A two-dimensional donor near a hard hyperbolic hollow

Let r₁ and r₂ be the distances from z = −0.5 and z = 0.5 on the axis. An electron is kept to r₁ − r₂ > 0.25, with ψ = 0 on the boundary and H = −½∇² − 1/r₂, in effective atomic units. Enclose E, the lowest level that is odd in y, in the continuum (y, z) plane.

Bounds are rounded outwards (lower ones down, upper ones up), as are the least and greatest ratios before they are added. Gaps come from the printed numbers.

Removing the wall gives E ≥ −2/9.

With ξ, η = (r₁ ± r₂) and ψ = y f(ξ)g(η), 2r₁r₂(H − ε)ψ/ψ = α(ξ) + β(η), where
  αf = (1 − ξ²)f″ − 3ξf′ − (½εξ² + ξ)f,
  βg = (η² − 1)g″ + 3ηg′ + (½εη² − η)g.
For positive f and g that vanish at the wall, min α + min β ≥ 0 proves E ≥ ε, and max α + max β ≤ 0 proves E ≤ ε, since (H − ε)ψ/ψ then has one sign (Barta). Write ε = −p²/0.5. Put t = (ξ − 1)/(ξ + 1) in f and η = 1 − 0.75t in g, with derivatives in t from now on. The form f = e^(−pξ)(ξ + 1)^σ u(t), with σ = 0.5/p − 1.5, keeps α bounded. When a quotient's numerator and denominator are expanded in t^j(1 − t)^(n − j), it is a weighted mean of the ratios of their coefficients.

At p = 0.186:
  17298αu = −(17298t − 34596t² + 17298t³)u″ − (25947 − 6359.712t − 32457t²)u′ − (37876.774392 + 34697t)u,
  u = 1 + t,
  α = (−63823.774392 − 66214.062392t − 2240t²)/[17298(1 + t)],
  with ratios −63823.774392/17298 ≈ −3.690, −193861.611176/51894 ≈ −3.736, −132277.836784/34596 ≈ −3.824.
  3βg = −(8t − 3t²)g″ − (12 − 9t)g′ − (3.103788 − 2.405682t + 0.05838075t²)g, and a finite β needs g″(1) = −(3/5)g′(1),
  g = (1 − t)(65 − 16t + 2t² − t³) = 65 − 81t + 18t² − 3t³ + t⁴,
  β = (770.25378 − 270.970062t + 158.50676325t² − 63.150756t³ − 2.5224435t⁴ + 0.05838075t⁵)/[3(65 − 16t + 2t² − t³)],
  with ratios 770.25378/195 ≈ 3.950, 3580.298838/927 ≈ 3.862, 6777.16431525/1764 ≈ 3.842, 6489.08696175/1677 ≈ 3.869, 3114.08498625/795 ≈ 3.917, 592.1756625/150 ≈ 3.948.
Since −3.83 + 3.84 > 0, E ≥ −0.06920.

At p = 0.183:
  33489αu = −(33489t − 66978t² + 33489t³)u″ − (50233.5 − 8958.948t − 65788.5t²)u′ − (75881.775879 + 71483.5t)u,
  u = 2 + 3t,
  α = (−302464.051758 − 343735.483637t − 17085t²)/[33489(2 + 3t)],
  with ratios −302464.051758/66978 ≈ −4.516, −948663.587153/234423 ≈ −4.047, −663284.535395/167445 ≈ −3.961.
  24βg = −(64t − 24t²)g″ − (96 − 72t)g′ − (24.803736 − 19.205604t + 0.4521015t²)g,
  g = (1 − t)(13 − 3t) = 13 − 16t + 3t²,
  β = (1213.551432 − 251.91594t − 63.4941315t² + 1.3563045t³)/[24(13 − 3t)],
  with ratios 1213.551432/312 ≈ 3.890, 3388.738356/864 ≈ 3.922, 3073.3282845/792 ≈ 3.880, 899.497665/240 ≈ 3.748.
Since −3.96 + 3.93 < 0, E ≤ −0.06697.

Polynomials fitted to flatten α and β do better, and are checked exactly. Numerical solutions guide the fits and each ε. The ranges are taken at ε ≈ E, and gaps are relative to the free level's binding 2/9.
degree | range of α | range of β | lower | upper | relative gap | seconds
2 | 3.7e-4 | 0.15 | −0.0699 | −0.0680 | 0.0086 | 0.1
3 | 1.9e-5 | 0.080 | −0.06876 | −0.06781 | 0.0043 | 0.1
4 | 1.8e-6 | 0.013 | −0.06821 | −0.06805 | 7.2e-4 | 0.1
6 | 5.5e-8 | 2.2e-4 | −0.0681269 | −0.0681242 | 1.2e-5 | 0.2
8 | 3.1e-9 | 4.1e-6 | −0.068125552 | −0.068125503 | 2.2e-7 | 0.2
α and β approach the separation constants −3.890 and 3.890 (uncertified).

Scaling the wall and both foci together:
nucleus's z | lower | upper
0.35 | −0.06543 | −0.06542
0.45 | −0.06720 | −0.06719
0.5 | −0.06813 | −0.06812
0.7 | −0.07227 | −0.07226